Casimir bounds for spins 3/2 on a triangulated polyhedron with 12 vertices

All 12 sites have spin s = 3/2. H = Σ J Sᵢ·Sⱼ over 30 bonds:
J = 1 on the path 1–2–…–12, 1–4, 1–8, 1–9, 2–4, 2–7, 2–8, 3–5, 3–7, 4–9, 4–10, 5–7, 5–10, 6–10, 6–11, 7–11, 8–11, 8–12, 9–12, 10–12
Bound E₀, the lowest of its 1.7×10⁷ energies, by splitting H into solvable pieces.

Bounds are rounded outwards (lower ones down, upper ones up). Gaps, the slack and its shares come from the printed numbers.

If H is a sum of pieces, E₀ is at least the sum of their lowest eigenvalues. S(A) sums the spins on the sites A, so S(A)² = Σ s(s+1) + 2Σ Sᵢ·Sⱼ. Two such spins of sizes a and b, coupled to c (written a ⊗ b → c), have S(A)·S(B) = [c(c+1) − a(a+1) − b(b+1)]/2. Images are under the 8 symmetries generated by (1 3)(5 9)(6 12)(7 8) and (1 6)(2 5)(4 7)(8 10)(9 11).

Minimizing each bond, E₀ ≥ −30×(3/2)×(3/2 + 1) = −112.5. That would need S₄·S(1,2,3,5,9,10) = −6×3.75 = −22.5, below its minimum −15.

A star is a site with some of its neighbours. A linear program shares the couplings among stars:
  0.5 S₄·S(1,2,3,5,9,10) ≥ −0.5×(3/2)×(9 + 1) = −7.5; likewise S₇·S(2,3,5,6,8,11), S₈·S(1,2,7,9,11,12) and S₁₀·S(4,5,6,9,11,12)
  0.5 S₂·S(1,3,4,7,8) ≥ −0.5×(3/2)×(15/2 + 1) = −6.375; likewise S₅·S(3,4,6,7,10), S₉·S(1,4,8,10,12) and S₁₁·S(6,7,8,10,12)
  0.5 S₁·S(2,4,8,9) ≥ −0.5×(3/2)×(6 + 1) = −5.25; likewise S₃·S(2,4,5,7), S₆·S(5,7,10,11) and S₁₂·S(8,9,10,11)
Pairs in several pieces get their full J: 2×0.5 = 1 on 1–2, 1–4, 2–4, 2–7, 4–10 (and pairs equivalent by symmetry). So E₀ ≥ −4×7.5 − 4×6.375 − 4×5.25 = −76.5. No weights do better: ⟨Sᵢ·Sⱼ⟩ = −3 on 1–2; −2.25 on 1–4, 2–4, 2–7; −3.75 on 4–10 (and images) obeys all such inequalities at this energy. But it makes S(2,7,8)² = 11.25 + 2×(−2×2.25 − 3.75) = −5.25, below its minimum 0.75.

Adding triangles:
  0.25 S(1,2,4)² ≥ 0.25×(1/2)×(3/2) = 0.1875 [8 images]
  0.25 S(1,2,8)² ≥ 0.25×(1/2)×(3/2) = 0.1875 [8 images]
  0.25 S(2,7,8)² ≥ 0.25×(1/2)×(3/2) = 0.1875; likewise S(4,5,10)², S(4,9,10)² and S(7,8,11)²
Pairs in several pieces get their full J: 2×0.5 = 1 on 1–2, 1–4, 2–4, 2–7, 4–10 (and pairs equivalent by symmetry). Subtract the squares' s(s+1) terms, 15×3.75 = 56.25. So E₀ ≥ 8×0.1875 + 8×0.1875 + 4×0.1875 − 56.25 = −52.5. Bicliques such as S(2,5)·S(3,4,7) gain nothing.

S(A)², S(B)² and S(A)·S(B) commute, so mixed pieces are solvable too, bonded or not:
  0.28 S₄·S(1,2,3,5,9,10) + 0.05 S(1,2,3,5,9,10)² is least at 3/2 ⊗ 4 → 5/2: 0.28×(−7.5) + 0.05×20 = −1.1 [4 images]
  −0.04 S(1,2,4)·S(7,11,12) + 0.03 S(1,2,4)² + 0.01 S(7,11,12)² is least at 1/2 ⊗ 1/2 → 1: −0.04×0.25 + 0.03×0.75 + 0.01×0.75 = 0.02 [8 images]
  −0.04 S(1,4)·S(7,8,11,12) + 0.01 S(1,4)² + 0.02 S(7,8,11,12)² is least at 3 ⊗ 3 → 6: −0.04×9 + 0.01×12 + 0.02×12 = 0 [8 images]
  0.36 S₂·S(1,3,4,7,8) + 0.06 S(1,3,4,7,8)² is least at 3/2 ⊗ 9/2 → 3: 0.36×(−8.25) + 0.06×24.75 = −1.485 [4 images]
  −0.06 S₄·S(2,6,7,8,12) + 0.01 S(2,6,7,8,12)² is least at 3/2 ⊗ 9/2 → 6: −0.06×6.75 + 0.01×24.75 = −0.1575 [4 images]
  0.06 S(4,10)·S(2,5,9,11) + 0.08 S(4,10)² − 0.01 S(2,5,9,11)² is least at 2 ⊗ 6 → 4: 0.06×(−14) + 0.08×6 − 0.01×42 = −0.78 [2 images]
  0.32 S₁·S(2,4,8,9) + 0.06 S(2,4,8,9)² is least at 3/2 ⊗ 4 → 5/2: 0.32×(−7.5) + 0.06×20 = −1.2 [4 images]
  −0.08 S(1,4)·S(10,12) + 0.03 S(1,4)² + 0.03 S(10,12)² is least at 3 ⊗ 3 → 6: −0.08×9 + 0.03×12 + 0.03×12 = 0 [4 images]
  −0.28 S₂·S₅ ≥ −0.28×(3/2)×(3/2) = −0.63; likewise S₂·S₉, S₅·S₁₁ and S₉·S₁₁
Pairs in several pieces get their full J: 0.36 + 0.32 + 2×0.1 + 0.06 + 0.04 + 0.02 = 1 on 1–2; 0.12 + 0.1 + 0.02 − 4×0.04 − 0.08 = 0 on 1–3; 0.32 + 0.28 + 2×0.12 + 2×0.06 + 0.04 + 2×0.02 − 0.04 = 1 on 1–4; 0.1 + 0.02 − 3×0.04 = 0 on 1–5; 0.12 + 0.1 + 0.04 + 2×0.02 − 4×0.04 − 0.06 − 0.08 = 0 on 1–7; 0.36 + 0.28 + 2×0.12 + 3×0.06 − 0.06 = 1 on 2–4; 0.12 + 2×0.1 − 2×0.02 − 0.28 = 0 on 2–5; 0.36 + 0.28 + 0.12 + 0.1 + 0.06 + 2×0.04 + 2×0.02 − 0.04 = 1 on 2–7; 0.1 + 0.06 − 4×0.04 = 0 on 2–10; 2×0.1 − 2×0.02 − 4×0.04 = 0 on 2–11; 3×0.12 − 6×0.04 − 2×0.06 = 0 on 4–7; 2×0.28 + 0.16 + 2×0.12 + 4×0.04 + 2×0.02 − 2×0.08 = 1 on 4–10 (and pairs equivalent by symmetry). Subtract the squares' s(s+1) terms, 6.04×3.75 = 22.65. So E₀ ≥ −4×1.1 + 8×0.02 − 4×1.485 − 4×0.1575 − 2×0.78 − 4×1.2 − 4×0.63 − 22.65 = −42.34.

Any state's mean energy bounds E₀ from above. A collinear state with 3, 4, 6, 8, 10 down frustrates 1–2, 1–9, 2–7, 3–4, 4–10, 5–7, 6–10, 7–11, 9–12, 11–12 and gives −20×2.25 + 10×2.25 = −22.5. In a coupled state Sᵢ acts as gᵢS(A) (projection theorem), with g = 1 at first. Joining A to B adds the energy K times the product S(A)·S(B), where K = Σ J gᵢgⱼ over the bonds between them:
  Align S(2,9) to 3: g = 1/2.
  Align S(3,8,10) to 9/2: g = 1/3.
  Align S(4,7,12) to 9/2: g = 1/3.
  Align S(5,11) to 3: g = 1/2.
  S(3,8,10) with S(4,7,12), 9/2 ⊗ 9/2 → 4: product (20 − 24.75 − 24.75)/2 = −14.75, K = 6×1×(1/3)×(1/3) = 2/3, energy −59/6; g scales by 1/2 and 1/2.
  S₁ with S(2,9), 3/2 ⊗ 3 → 3/2: product (3.75 − 3.75 − 12)/2 = −6, K = 2×1×(1/2) = 1, energy −6; g scales by (3.75 − 6)/3.75 = −3/5 and 8/5.
  S(1,2,9) with S(3,4,7,8,10,12), 3/2 ⊗ 4 → 5/2: product (8.75 − 3.75 − 20)/2 = −7.5, K = 2×1×(−3/5)×(1/6) + 8×1×(1/6)×(4/5) = 13/15, energy −6.5; g scales by (3.75 − 7.5)/8.75 = −3/7 and 10/7.
  S(1,2,3,4,7,8,9,10,12) with S₆, 5/2 ⊗ 3/2 → 4: product (20 − 8.75 − 3.75)/2 = 3.75, K = 2×1×(5/21) = 10/21, energy 25/14; g scales by (8.75 + 3.75)/20 = 5/8 and 3/8.
  S(1,2,3,4,6…10,12) with S(5,11), 4 ⊗ 3 → 1: product (2 − 20 − 12)/2 = −15, K = 8×1×(25/168)×(1/2) + 2×1×(3/8)×(1/2) = 163/168, energy −815/56.
So E₀ ≤ −59/6 − 6 − 6.5 + 25/14 − 815/56 = −5897/168, with S = 1.

method | certified E₀ | relative gap to −37.478
30 bonds | ≥ −112.500 | 200%
+ 376 stars | ≥ −76.500 | 104%
+ 20 triangles | ≥ −52.500 | 40%
+ 42 bicliques | ≥ −52.500 | 40%
42 pieces as above | ≥ −42.340 | 13%
best mixed pieces found on pairs, ≤ 6 connected sites, stars or bicliques (0.2 s) | ≥ −42.068 | 12%
SDP, ⟨O†O⟩ ≥ 0 for O linear in the spins (13 moments, <0.1 s) | ≥ −50.283 | 34%
SDP, O quadratic (330 moments, 0.5 s) | ≥ −39.106 | 4.3%
collinear | ≤ −22.500 | 40%
coupled | ≤ −35.101 | 6.3%
matrix-product state (80 multiplets kept, S = 0, 5 s) | ≤ −37.478 | 0

Uncertified ⟨Sᵢ·Sⱼ⟩, averaged over images, in the matrix-product state (coupled state in brackets): −1.58 (−1.98) on 1–2, −0.91 (−0.41) on 1–4, −1.06 (−1.06) on 2–4, −1.38 (−1.06) on 2–7, −1.13 (−1.64) on 4–10. The last split's slack, −37.478 + 42.34 = 4.862, divides among its pieces by how far their means in that state (from unrounded correlations) exceed their minima:
piece | mean | minimum | share with images
0.32 S₁·S(2,4,8,9) + 0.06 S(2,4,8,9)² | −0.963 | −1.2 | 19%
−0.04 S(1,2,4)·S(7,11,12) + 0.03 S(1,2,4)² + 0.01 S(7,11,12)² | 0.13 | 0.02 | 18%
−0.04 S(1,4)·S(7,8,11,12) + 0.01 S(1,4)² + 0.02 S(7,8,11,12)² | 0.088 | 0 | 14%
−0.08 S(1,4)·S(10,12) + 0.03 S(1,4)² + 0.03 S(10,12)² | 0.154 | 0 | 13%
0.06 S(4,10)·S(2,5,9,11) + 0.08 S(4,10)² − 0.01 S(2,5,9,11)² | −0.58 | −0.78 | 8%
0.36 S₂·S(1,3,4,7,8) + 0.06 S(1,3,4,7,8)² | −1.391 | −1.485 | 8%
0.28 S₄·S(1,2,3,5,9,10) + 0.05 S(1,2,3,5,9,10)² | −1.012 | −1.1 | 7%
−0.06 S₄·S(2,6,7,8,12) + 0.01 S(2,6,7,8,12)² | −0.081 | −0.1575 | 6%
−0.28 S₂·S₅ | −0.560 | −0.63 | 6%
Rounding makes the shares total 99%.